Ranking eight arrangements of LiHeH⁴⁺ at R = 1.25 bohr

Two electrons move in the continuum around fixed charges Z = 3, 2 and 1. In atomic units Ĥ is the sum of h = −∇²/2 − ΣZ/r for each electron and the Coulomb energies among the electrons and among the centres. With R = 1.25, the shapes are:
(a) He and H are each a distance R from Li, at an angle of 45° (Cs)
(b) Li and He are each a distance R from H, at an angle of 45° (Cs)
(c) Li and H are each a distance R from He, at an angle of 45° (Cs)
(d) He and H are each a distance R from Li, at an angle of 75° (Cs)
(e) Li and He are each a distance R from H, at an angle of 75° (Cs)
(f) Li and H are each a distance R from He, at an angle of 75° (Cs)
(g) He and H are each a distance R from Li, at an angle of 90° (Cs)
(h) Li and He are each a distance R from H, at an angle of 90° (Cs)
How are their lowest singlets and triplets ordered?

Bounds are rounded outwards (lower ones down, upper ones up). Widths come from the printed bounds.

Each shape's own Coulomb energy, and certified bounds on its lowest one-electron levels, are:

shape | centres' energy | lower bounds on the levels of h
(a) | 2/0.9567 + 3/1.25 + 6/1.25 ≈ 9.291 | 1a′ −7.048, 2a′ −5.082, 3a′ −3.502
(b) | 6/0.9567 + 2/1.25 + 3/1.25 ≈ 10.272 | 1a′ −7.591, 2a′ −4.882, 3a′ −3.750
(c) | 3/0.9567 + 2/1.25 + 6/1.25 ≈ 9.536 | 1a′ −7.262, 2a′ −4.863, 3a′ −3.651
(d) | 3/1.25 + 6/1.25 + 2/1.522 ≈ 8.514 | 1a′ −6.998, 2a′ −4.712, 3a′ −3.549
(e) | 2/1.25 + 3/1.25 + 6/1.522 ≈ 7.942 | 1a′ −6.688, 2a′ −4.720, 3a′ −3.391
(f) | 2/1.25 + 6/1.25 + 3/1.522 ≈ 8.371 | 1a′ −6.871, 2a′ −4.842, 3a′ −3.423
(g) | 3/1.25 + 6/1.25 + 2/1.768 ≈ 8.331 | 1a′ −6.978, 2a′ −4.627, 3a′ −3.501
(h) | 2/1.25 + 3/1.25 + 6/1.768 ≈ 7.394 | 1a′ −6.487, 2a′ −4.579, 3a′ −3.264

The electrons' repulsion is positive, so filling those levels gives a lower bound, called bare. Bazley's bound restores part of the repulsion, by the Cauchy–Schwarz inequality 1/r₁₂ ≥ (Q r₁₂ Q)⁻¹ on a set Q of orbital pairs. Correlated Gaussians give the upper bound. If that lies below Bazley's bound ρ on the next level of the same symmetry (or a later one, if several are treated together), their residual, weighted by the inverse kinetic energy, gives a third lower bound (Temple and Lehmann). The lowest singlet has no node and so is totally symmetric, while for other spins the lower bounds are taken over every symmetry and Gaussians are tried in the likeliest. The leading configurations' weights are uncertified. Energies below include the centres' own, unrounded. Each enclosure's width is divided by the difference between the table's highest and lowest upper bounds, and braces group overlapping enclosures.

singlet | lowest found | bare | Bazley | best enclosure | width
(a) | ¹A′ (1a′)² 93% | −4.806 | −3.368 | [−3.267977, −3.267874] | 0.014%
(b) | ¹A′ (1a′)² 97% | −4.911 | −3.384 | [−3.2785090, −3.2784517] | 0.0079%
(c) | ¹A′ (1a′)² 95% | −4.989 | −3.475 | [−3.3605898, −3.3605165] | 0.010%
(d) | ¹A′ (1a′)² 94% | −5.482 | −3.976 | [−3.8621349, −3.8620606] | 0.010%
(e) | ¹A′ (1a′)² 92% | −5.434 | −3.947 | [−3.834173, −3.834068] | 0.014%
(f) | ¹A′ (1a′)² 93% | −5.371 | −3.912 | [−3.8049248, −3.8048409] | 0.012%
(g) | ¹A′ (1a′)² 95% | −5.625 | −4.109 | [−3.9935707, −3.9935048] | 0.0091%
(h) | ¹A′ (1a′)² 91% | −5.580 | −4.077 | [−3.9541842, −3.9540845] | 0.014%

So (g) < (h) < (d) < (e) < (f) < (c) < (b) < (a), with (g) the lowest of these by at least 0.0393206. Of 28 comparisons with the upper bounds, the bare bounds settle 0, Bazley's 20 and the best 28. Without the centres' energy the order is (b) < (c) < (a) < (d) < (g) < (f) < (e) < (h).

triplet | lowest found | bare | Bazley | best enclosure | width
(a) | ³A′ 1a′ 2a′ over 99% | −2.840 | −2.051 | [−2.034895, −2.034772] | 0.0070%
(b) | ³A′ 1a′ 2a′ over 99% | −2.202 | −1.301 | [−1.282754, −1.282464] | 0.017%
(c) | ³A′ 1a′ 2a′ over 99% | −2.590 | −1.793 | [−1.778532, −1.778362] | 0.0097%
(d) | ³A′ 1a′ 2a′ over 99% | −3.196 | −2.413 | [−2.396341, −2.396140] | 0.011%
(e) | ³A′ 1a′ 2a′ over 99% | −3.466 | −2.769 | [−2.758682, −2.758546] | 0.0078%
(f) | ³A′ 1a′ 2a′ over 99% | −3.342 | −2.568 | [−2.553473, −2.553319] | 0.0088%
(g) | ³A′ 1a′ 2a′ over 99% | −3.274 | −2.496 | [−2.483175, −2.482992] | 0.010%
(h) | ³A′ 1a′ 2a′ 99% | −3.672 | −3.042 | [−3.030565, −3.030453] | 0.0064%

So (h) < (e) < (f) < (g) < (d) < (a) < (c) < (b), with (h) the lowest of these by at least 0.271771. Of 28 comparisons with the upper bounds, the bare bounds settle 8, Bazley's 28 and the best 28. Without the centres' energy the order is (b) < (a) < (c) < (f) < (d) < (g) < (e) < (h).